Rydberg blockade on a 28-site patch of the square lattice, at detuning Δ = −1

28 atoms sit on a square grid of spacing 1 (dots are empty):
  .  1  2  3  .  .
  .  4  5  6  7  8
  9 10 11 12 13 14
 15 16 17 18 19 20
 21 22 23 24 25  .
  .  . 26 27 28  .
A radius of 2.1 blockades 114 pairs. No such pair may be doubly excited. In units of half the Rabi frequency, H = −Σ σˣᵢ − Δk on the allowed configurations, where k counts excited atoms and Δ = −1. Bound the lowest energy E₀.

Bounds, including those on Hψ/ψ, ⟨k⟩ and the cliques' levels, are rounded outwards (lower ones down, upper ones up). Widths come from the printed bounds.

Keeping the blockade only inside the cliques {1,2}, {3,5,6,7,12}, {4,9,10,11,16}, {8,14}, {13,18,19,20,25}, {15,21}, {17,22,23,24,26}, {27,28} enlarges the space, which can only lower the energy. Each clique is then a superatom whose drive grows as √size, with lowest level −(−1 + √(1 + 4×5))/2 > −1.792 and −(−1 + √(1 + 4×2))/2 = −1, so E₀ ≥ −4×1.792 − 4×1 = −11.168.

Off-diagonal elements are ≤ 0, so E₀ ≥ min Hψ/ψ for any ψ > 0 (Barta). The N(k) configurations with k excitations leave at most F(k) atoms free to be excited. Take ψ = 0.37ᵏ. Then Hψ/ψ (last column) is lowest for an excited set that leaves the most free:
k | N | such a set | its free atoms | F | −k/0.37 + k − 0.37F ≥
0 | 1 | {} | {1…28} | 28 | −10.36
1 | 28 | {1} | {6,7,8,9,11…28} | 22 | −9.85
2 | 264 | {1,9} | {6,7,8,12,13,14,17,18,19,20,22…28} | 17 | −9.7
3 | 1048 | {1,6,14} | {9,15,16,17,21…28} | 12 | −9.55
4 | 1758 | {1,6,9,14} | {17,22…28} | 8 | −9.78
5 | 1076 | {1,6,14,25,26} | {9,15,16,21} | 4 | −10
6 | 176 | {1,6,9,14,17,25} | {} | 0 | −10.22
So this ψ gives E₀ ≥ −10.36. From above, ψ = 0.3ᵏ weights the rows by N×0.09ᵏ, mostly k = 0 (15.28%), k = 1 (38.51%), k = 2 (32.68%), k = 3 (11.67%) and k = 4 (1.76%). The unrounded weights give ⟨k⟩ ≥ 1.464, so E₀ ≤ −(−1 + 2/0.3)⟨k⟩ ≤ −8.29.

Now let ψ be any function of k. Barta gives E₀ ≥ −9.75 if every ratio r(k) = ψ(k+1)/ψ(k) has F(k)r(k) ≤ 9.75 + k − k/r(k−1). Rounding each down:
  r(0) = 9.75/28 → 0.34821
  r(1) = (9.75 + 1 − 1/0.34821)/22 → 0.35809
  r(2) = (9.75 + 2 − 2/0.35809)/17 → 0.36263
  r(3) = (9.75 + 3 − 3/0.36263)/12 → 0.37309
  r(4) = (9.75 + 4 − 4/0.37309)/8 → 0.37859
  r(5) = (9.75 + 5 − 5/0.37859)/4 → 0.38577
and finally 9.75 + 6 − 6/0.38577 ≈ 0.20 ≥ 0. This is a tridiagonal eigenproblem with squared off-diagonals (k+1)F(k) = 28, 44, 51, 48, 40, 24. Rayleigh's upper bound replaces F(k) by its mean (k+1)N(k+1)/N(k), giving 28, 2²×264/28 ≈ 37.7, 3²×1048/264 ≈ 35.7, 4²×1758/1048 ≈ 26.8, 5²×1076/1758 ≈ 15.3, 6²×176/1076 ≈ 5.89.

Or each excited atom brings its own factor:
atoms | neighbours | factor | true occupation ≈
1, 8, 21, 28 | 1: {2,3,4,5,10} | 0.4 | 0.09
2, 14, 15, 27 | 2: {1,3,4,5,6,11} | 0.4 | 0.07
3, 9, 20, 26 | 3: {1,2,5,6,7,12} | 0.4 | 0.08
4, 7, 22, 25 | 4: {1,2,5,6,9,10,11,16} | 0.4 | 0.06
5, 13, 16, 24 | 5: {1,2,3,4,6,7,10,11,12,17} | 0.32 | 0.03
6, 10, 19, 23 | 6: {2,3,4,5,7,8,11,12,13,18} | 0.32 | 0.04
11, 12, 17, 18 | 11: {2,4,5,6,9,10,12,13,16,17,18,23} | 0.32 | 0.04
Of the 4351 configurations, none is worse than the first of these three:
  {1,6,9,14,17,25} excited, none free: 6 − 4/0.4 − 2/0.32 ≥ −10.250
  {3,4,8,15,19,23} excited, none free: 6 − 4/0.4 − 2/0.32 ≥ −10.250
  {1,7,11,15,20,24} excited, none free: 6 − 4/0.4 − 2/0.32 ≥ −10.250
So E₀ ≥ −10.250, against −10.36 with one factor.

Barta's and Rayleigh's bounds, each optimized separately, with parameters counted after symmetry and widths relative to the 8.4387 that driving provably gains:
  ψ(k), from the two tridiagonal eigenvalues (6 parameters): [−9.7495, −8.3277], 17%
  a factor per excited atom (7 parameters): [−10.2433, −8.4152], 22%
  × a function of k (12 parameters, 0.1 s): [−9.2273, −8.4222], 9.5%
  × a factor per free atom (19 parameters, 0.3 s): [−8.5402, −8.4382], 1.2%
  × pair factors at distance 2 in the blockade graph (56 parameters, 1 s): [−8.4863, −8.4384], 0.57%
  eigenvector (all 4351 configurations): [−8.4388, −8.4387]

Elsewhere ψ(k) gives [−5.48, −5.04] at Δ = −4, [−12.25, −10.16] at Δ = 0, [−19.47, −15.95] at Δ = 2 and [−121.19, −120.29] at Δ = 20. For large Δ the ends approach −6Δ − 24/Δ and −6Δ − 5.89/Δ.